Ground state of 5 logarithmic charges on the interval (−1, 2) beside 3 fixed charges

5 classical unit charges move on the interval (−1, 2), with the pair energy −ln|x − x′|. Each also has the energy U(x) = −5 ln|x + 1| − 5 ln|x| − 5 ln|x − 2|, from a charge 5 fixed at −1, a charge 5 fixed at 0 and a charge 5 fixed at 2. Find the lowest energy E₀, and how many charges lie on each side of 0.

Bounds, including the cost of any other n, are rounded outwards (lower ones down, upper ones up). Gaps come from the printed bounds.

With the order fixed, and the number n of charges left of 0, every term is convex, so the energy lies above its tangent plane and a stationary point is that sector's minimum. Following Stieltjes, let y = Π(x − x_i). The force on x_i from the other mobile charges is y″/(2y′), and must equal U′ = −5/(x + 1) − 5/x − 5/(x − 2). So (x³ − x² − 2x)y″ + (30x² − 20x − 20)y′ vanishes at all 5 zeros of y, and is a multiple of y. The leading power fixes the factor as 170x + λ, with λ still free.

Moving 170xy to the left leaves a tridiagonal eigenvalue problem for λ:
1 ↦ −170x
x ↦ −140x² − 20x − 20
x² ↦ −108x³ − 42x² − 44x
x³ ↦ −74x⁴ − 66x³ − 72x²
x⁴ ↦ −38x⁵ − 92x⁴ − 104x³
x⁵ ↦ −120x⁵ − 140x⁴
The leading minors of λ minus this matrix, by the three-term recursion, are
λ
λ² + 20λ − 3400
λ³ + 62λ² − 8720λ − 142800
λ⁴ + 128λ³ − 12404λ² − 873840λ + 17013600
λ⁵ + 220λ⁴ − 8324λ³ − 2492160λ² + 3729440λ + 2664240000
λ⁶ + 340λ⁵ + 12756λ⁴ − 4172000λ³ − 229340480λ² + 7760601600λ + 229196448000

The last has 6 real roots. Each gives a y with a different n, as isolating its zeros in interval arithmetic shows, so every sector is covered. Σx and E use the unrounded zeros.
λ | Σx | zeros | n | E, at least
−220.757 | −2.651 | −0.794, −0.668, −0.535, −0.397, −0.257 | 5 | 30.2368
−150.537 | −0.804 | −0.766, −0.623, −0.471, −0.31, 1.366 | 4 | 14.5467
−84.29 | 0.94 | −0.73, −0.563, −0.381, 1.129, 1.484 | 3 | 3.2698
−21.419 | 2.594 | −0.68, −0.474, 0.931, 1.264, 1.553 | 2 | −3.8885
38.966 | 4.183 | −0.601, 0.761, 1.072, 1.349, 1.601 | 1 | −7.059408
98.037 | 5.738 | 0.618, 0.903, 1.167, 1.412, 1.638 | 0 | −6.1942
Each sector attains its E, so −7.059408 ≤ E₀ ≤ −7.059407, with n = 1. Any other n costs at least 0.86 more. For n = 1, y ≈ x⁵ − 4.183x⁴ + 5.512x³ − 1.329x² − 2.066x + 1.061.

Cluster bounds, for comparison. Averaging over all subsets of m charges, E is 20/(m(m − 1)) times the mean energy of a subset in the weaker field tU, with t = (m − 1)/4. The same equation gives a subset's minimum. The last column is the gap per pair, relative to the unit coupling.
m | t | best positions | minimum | factor | lower bound | gap
2 | 1/4 | 0.768, 1.526 | −1.11951 | 10 | −11.196 | 41%
3 | 1/2 | −0.599, 0.99, 1.507 | −2.64527 | 10/3 | −8.818 | 18%
4 | 3/4 | −0.601, 0.842, 1.231, 1.567 | −4.69957 | 5/3 | −7.833 | 7.7%